Order of two Bloch levels at L in a hexagonal lattice with space group P3̄m1

A particle in the infinite continuum has H = −∇² + V, with

V = 0.3 C₁ − 0.05 C₂ + 0.05 C₃
C₁ = cos z
C₂ = cos x + cos y + cos(x − y)
C₃ = cos(x + z) + cos(y − z) + cos(x − y − z)

The coordinates are the phases bᵢ·r of the cell's reciprocal basis, so ∇² = ∂x² + ∂x∂y + ∂y² + 0.25∂z², with energies in units of ħ²b₁²/2m. Reciprocal vectors G = (h, j, l) have integer entries, and |G|² = h² + hj + j² + 0.25l².

At Bloch vector k = (1/2, 0, 1/2), sector A is even under (x, y, z) → (−x, −y, −z), and odd under (x, x − y, z). Sector B is even under (−x, −x + y, −z), and odd under (x, x − y, z). Bound their lowest levels, E_A and E_B, and Δ = E_B − E_A.

Bounds are rounded outwards (lower ones down, upper ones up). Percentages, and bounds on Δ for this V, come from the printed numbers.

Term by term, V ≥ v = −(0.3×1 + 0.05×3 + 0.05×3) = −0.6.

Sector A has symmetrized waves of kinetic energy 0.8125, 1.3125, 1.8125, …, of which 13 are needed.

function | kinetic energy t | mean square
f₁ = sin(x/2 − y) sin(z/2) | 0.8125 | 1/4
f₂ = sin(x/2 − y) sin(3z/2) | 1.3125 | 1/4
f₃ = cos(3x/2 − y + z/2) − cos(x/2 + y + z/2) | 1.8125 | 1
f₄ = cos(3x/2 − y − z/2) − cos(x/2 + y − z/2) | 1.8125 | 1
f₅ = cos(3x/2 − y + 3z/2) − cos(x/2 + y + 3z/2) | 2.3125 | 1
f₆ = cos(3x/2 − y − 3z/2) − cos(x/2 + y − 3z/2) | 2.3125 | 1
f₇ = sin(x/2 − y) sin(5z/2) | 2.3125 | 1/4
f₈ = cos(3x/2 − y + 5z/2) − cos(x/2 + y + 5z/2) | 3.3125 | 1
f₉ = cos(3x/2 − 2y + z/2) − cos(x/2 − 2y − z/2) | 3.3125 | 1
f₁₀ = cos(3x/2 − 2y − z/2) − cos(x/2 − 2y + z/2) | 3.3125 | 1
f₁₁ = cos(3x/2 − 2y + 3z/2) − cos(x/2 − 2y − 3z/2) | 3.8125 | 1
f₁₂ = cos(3x/2 − 2y − 3z/2) − cos(x/2 − 2y + 3z/2) | 3.8125 | 1
f₁₃ = cos(3x/2 − 2y − 5z/2) − cos(x/2 − 2y + 5z/2) | 4.8125 | 1

C₁f₁ = −(1/2) f₁ + (1/2) f₂
C₂f₁ = −(1/4) f₃ + (1/4) f₄ − (1/4) f₉ + (1/4) f₁₀
C₃f₁ = (1/4) f₃ − (1/4) f₅ − (1/4) f₁₀ + (1/4) f₁₂
Vf₁ = −0.15 f₁ + 0.15 f₂ + 0.025 f₃ − 0.0125 f₄ − 0.0125 f₅ + 0.0125 f₉ − 0.025 f₁₀ + 0.0125 f₁₂
C₁f₂ = (1/2) f₁ + (1/2) f₇
C₂f₂ = −(1/4) f₅ + (1/4) f₆ − (1/4) f₁₁ + (1/4) f₁₂
C₃f₂ = (1/4) f₄ − (1/4) f₈ − (1/4) f₉ + (1/4) f₁₃
Vf₂ = 0.15 f₁ + 0.0125 f₄ + 0.0125 f₅ − 0.0125 f₆ + 0.15 f₇ − 0.0125 f₈ − 0.0125 f₉ + 0.0125 f₁₁ − 0.0125 f₁₂ + 0.0125 f₁₃

So f₁ has energy θ = 0.8125 − 0.15 = 0.6625, and squared couplings (after normalization) w₂ = 0.15² = 0.0225, w₃ = 0.025²×4 = 0.0025, w₄ = 0.0125²×4 = 0.000625, w₅ = 0.0125²×4 = 0.000625, w₉ = 0.0125²×4 = 0.000625, w₁₀ = 0.025²×4 = 0.0025 and w₁₂ = 0.0125²×4 = 0.000625. Orthogonal to f₁ and f₂, H ≥ t + v ≥ 1.8125 − 0.6 = 1.2125. So E = 0.62 is a lower bound if the Schur complement of H − E on f₁ and f₂ is nonnegative. Each other function lowers that by at most the product of its couplings over t + v − E, which leaves 1/4 × [[a, b], [b, c]], with
a = 0.0425 − 0.003125/0.5925 − 0.000625/1.0925 − 0.003125/2.0925 − 0.000625/2.5925 ≥ 0.0349
c = 0.6925 − 0.000625/0.5925 − 0.02375/1.0925 − 0.00125/2.0925 − 0.00125/2.5925 − 0.000625/3.5925 ≥ 0.6684
|b| = |0.15 + 0.000625/0.5925 + 0.000625/1.0925 + 0.000625/2.0925 + 0.000625/2.5925| ≤ 0.1522
As a > 0 and ac ≥ b², E_A ≥ 0.62. From above, f₁ + u f₂ has energy (0.6625 + 0.3 u + 1.3125 u²)/(1 + u²), and u = −0.22 gives E_A ≤ 0.630.

Sector B starts at t = 0.8125, 1.3125, 1.8125, …, of which 13 are needed.

function | t | mean square
g₁ = sin(x/2 − y) cos(z/2) | 0.8125 | 1/4
g₂ = sin(x/2 − y) cos(3z/2) | 1.3125 | 1/4
g₃ = sin(3x/2 − y + z/2) − sin(x/2 + y + z/2) | 1.8125 | 1
g₄ = sin(3x/2 − y − z/2) − sin(x/2 + y − z/2) | 1.8125 | 1
g₅ = sin(3x/2 − y + 3z/2) − sin(x/2 + y + 3z/2) | 2.3125 | 1
g₆ = sin(3x/2 − y − 3z/2) − sin(x/2 + y − 3z/2) | 2.3125 | 1
g₇ = sin(x/2 − y) cos(5z/2) | 2.3125 | 1/4
g₈ = sin(3x/2 − y + 5z/2) − sin(x/2 + y + 5z/2) | 3.3125 | 1
g₉ = sin(3x/2 − 2y + z/2) + sin(x/2 − 2y − z/2) | 3.3125 | 1
g₁₀ = sin(3x/2 − 2y − z/2) + sin(x/2 − 2y + z/2) | 3.3125 | 1
g₁₁ = sin(3x/2 − 2y + 3z/2) + sin(x/2 − 2y − 3z/2) | 3.8125 | 1
g₁₂ = sin(3x/2 − 2y − 3z/2) + sin(x/2 − 2y + 3z/2) | 3.8125 | 1
g₁₃ = sin(3x/2 − 2y − 5z/2) + sin(x/2 − 2y + 5z/2) | 4.8125 | 1

C₁g₁ = (1/2) g₁ + (1/2) g₂
C₂g₁ = (1/4) g₃ + (1/4) g₄ + (1/4) g₉ + (1/4) g₁₀
C₃g₁ = (1/4) g₃ + (1/4) g₅ + (1/4) g₁₀ + (1/4) g₁₂
Vg₁ = 0.15 g₁ + 0.15 g₂ − 0.0125 g₄ + 0.0125 g₅ − 0.0125 g₉ + 0.0125 g₁₂
C₁g₂ = (1/2) g₁ + (1/2) g₇
C₂g₂ = (1/4) g₅ + (1/4) g₆ + (1/4) g₁₁ + (1/4) g₁₂
C₃g₂ = (1/4) g₄ + (1/4) g₈ + (1/4) g₉ + (1/4) g₁₃
Vg₂ = 0.15 g₁ + 0.0125 g₄ − 0.0125 g₅ − 0.0125 g₆ + 0.15 g₇ + 0.0125 g₈ + 0.0125 g₉ − 0.0125 g₁₁ − 0.0125 g₁₂ + 0.0125 g₁₃

Here θ = 0.8125 + 0.15 = 0.9625, and w₂ = 0.15² = 0.0225, w₄ = 0.0125²×4 = 0.000625, w₅ = 0.0125²×4 = 0.000625, w₉ = 0.0125²×4 = 0.000625 and w₁₂ = 0.0125²×4 = 0.000625. Keeping g₁ and g₂, with E = 0.897 below 1.8125 − 0.6:
a = 0.0655 − 0.000625/0.3155 − 0.000625/0.8155 − 0.000625/1.8155 − 0.000625/2.3155 ≥ 0.0621
c = 0.4155 − 0.000625/0.3155 − 0.02375/0.8155 − 0.00125/1.8155 − 0.00125/2.3155 − 0.000625/3.3155 ≥ 0.3829
|b| = |0.15 + 0.000625/0.3155 + 0.000625/0.8155 + 0.000625/1.8155 + 0.000625/2.3155| ≤ 0.1534
As a > 0 and ac ≥ b², E_B ≥ 0.897. From above, g₁ + u g₂ has energy (0.9625 + 0.3 u + 1.3125 u²)/(1 + u²), and u = −0.37 gives E_B ≤ 0.908.

So far 0.267 ≤ Δ ≤ 0.288, which already puts A lower. Now let P project on a sector's n functions of least kinetic energy, listed above or not. Ritz's upper bound ignores the rest. Schur's lower bound keeps the couplings to them, but lowers V to −0.6 among them. Aronszajn's lowers W = V + 0.6 ≥ 0 to WP(PWP)⁻¹PW, and also bounds the second level, which Temple's inequality needs.

sector | n | Ritz (upper) | Schur | Aronszajn | Temple | (upper − best lower)/splitting | time
A | 1 | 0.67 | 0.53 | 0.55 | 0.51 | 43% | 4 ms
A | 4 | 0.6265 | 0.6220 | 0.6222 | 0.6160 | 1.5% | 4 ms
A | 11 | 0.62354 | 0.62305 | 0.62306 | 0.62172 | 0.17% | 5 ms
A | 27 | 0.6231327 | 0.6231315 | 0.6231315 | 0.6231239 | 0.00043% | 6 ms
B | 1 | 0.97 | 0.64 | 0.66 | 0.61 | 111% | 4 ms
B | 4 | 0.9059 | 0.8996 | 0.9000 | 0.8910 | 2.1% | 4 ms
B | 11 | 0.90249 | 0.90191 | 0.90192 | 0.89940 | 0.20% | 5 ms
B | 27 | 0.90201530 | 0.90201436 | 0.90201437 | 0.90200437 | 0.00033% | 7 ms

Hence 0.27888167 ≤ Δ ≤ 0.27888380, and A is lower. Among all the levels at this k (uncertified), E_A is band 5 and E_B is band 11.

First-order perturbation theory gives Δ = 0.3. Second order gives 0.6625 − 0.0225/0.5 − 0.003125/1 − 0.000625/1.5 − 0.003125/2.5 − 0.000625/3 ≈ 0.6125 for A, which is provably too low, by about 3.8% of |Δ|. For B it gives 0.9625 − 0.0225/0.5 − 0.000625/1 − 0.000625/1.5 − 0.000625/2.5 − 0.000625/3 ≈ 0.9160, which is provably too high, by about 5.0% of |Δ|.

By Hellmann–Feynman, ⟨C⟩ is a level's slope in that term's amplitude. The means in the converged states are uncertified, and the last column is proved.

term | mean in f₁ | in state A | in g₁ | in state B | Δ without the term
C₁ | −1/2 | −0.69 | 1/2 | 0.08 | [0.00358, 0.00359]
C₂ | 0 | 0.12 | 0 | 0.06 | [0.276, 0.277]
C₃ | 0 | −0.11 | 0 | −0.06 | [0.276, 0.277]